Diffusion coefficient of an exclusion process whose hops depend on four neighbours

Each site of an infinite chain is empty (0) or holds a particle (1). Strings of adjacent sites change at these rates:
001000 ⇌ 000100: 1 both ways
001001 ⇌ 000101: 1 both ways
001010 ⇌ 000110: 3 both ways
011000 ⇌ 010100: 3 both ways
011001 ⇌ 010101: 3 both ways
011010 ⇌ 010110: 1 both ways
011011 ⇌ 010111: 1 both ways
101000 ⇌ 100100: 1 both ways
101001 ⇌ 100101: 1 both ways
101010 ⇌ 100110: 3 both ways
111010 ⇌ 110110: 1 both ways
111011 ⇌ 110111: 3 both ways
In equilibrium the sites are independent, and 0, 1 have probabilities 1/3, 2/3. Particles are conserved, so there is no gap: if nothing else is conserved, hydrodynamics predicts that a wave of small wave number k relaxes at the rate Dk². Bound the Green–Kubo coefficient D.

Bounds are rounded outwards (lower ones down, upper ones up). Percentages come from the printed bounds, and the one after “at least” is rounded down.

The density is 2/3, and the particle number's variance per site is χ = 2/9. By the Varadhan–Spohn formula, Dχ is the infimum of ΣPc(d + δG)². The sum is over the forward moves, of probability P, rate c and particle displacement d, and δG is the change in any weighted count G of local patterns. G = 0 gives Dχ ≤ (2/729) + (4/729) + (4/729)(3) + (4/729)(3) + (8/729)(3) + (8/729) + (16/729) + (4/729) + (8/729) + (8/729)(3) + (16/729) + (32/729)(3) = 226/729, so D ≤ 113/81.

Upper bounds. Let N count a pattern, with * for any site. Scaling one count optimally removes b²/A, where b = ΣPc·d·δG and A = ΣPc·δG². For G = N(1*111) − N(111*1), the flux Pc, in units of 1/59049, splits by (d, δG) as (1, 0): 13922, (1, 1): 4160, (1, 2): 224. The distinct gains from a pattern of up to 5 sites that contains no 0, alone or less its mirror image:
G | b | A | D ≤
N(1*11) | 8/729 | 760/6561 | 1.391
N(1**11) | 208/6561 | 0.2479 | 1.377
N(1*111) | 256/6561 | 704/6561 | 1.332
N(1*11) − N(11*1) | 16/729 | 704/6561 | 1.375
N(1**11) − N(11**1) | 416/6561 | 0.1241 | 1.250
N(1*111) − N(111*1) | 512/6561 | 0.085624 | 1.076

Lower bounds. Take other reversible rates a, of either sign, on the same moves, such that forward minus backward rates in a window equal h(window less its last site) − h(window less its first). Then ΣPa·δG = 0 for every G, and Cauchy–Schwarz gives Dχ ≥ (ΣPad)²/Σ(Pa²/c).
With each rule padded to 6 sites, take a = −1 for 001000→000100, −1 for 001001→000101, 1 for 011010→010110, 1 for 011011→010111, −1 for 101000→100100, −1 for 101001→100101, 1 for 111010→110110, 1 for 111011→110111, and otherwise 0. Then h = −[**1**] + [**11*] − [*1*1*] + [*11**], where brackets test a pattern. So Dχ ≥ (2/27)²/(206/2187), and D ≥ 27/103.

Optimizing over all patterns, or all such rates, within a window:
sites | independent choices of a | D ≥ | D ≤ | seconds
2 | – | – | 1.396 | <0.01
3 | – | – | 1.396 | <0.01
4 | – | – | 1.375 | <0.01
5 | – | – | 1.071 | 0.01
6 | 2 | 0.2631 | 0.9612 | 0.1
7 | – | – | 0.8992 | 0.1
8 | 4 | 0.2994 | 0.8544 | 0.7
10 | 16 | 0.4108 | – | 1

So 0.4108 ≤ D ≤ 0.8544, a width of 52% of the upper bound. The uncorrelated estimate G = 0 is too high by at least 63%. With the same rates at other densities (a on 8 sites, G on 7):
density | bound from G = 0 | D ≥ | D ≤
2/11 | 1.435 | 1.369 | 1.400
2/5 | 1.436 | 0.8233 | 1.185
6/7 | 1.940 | 1.565 | 1.718
18/19 | 2.528 | 2.465 | 2.486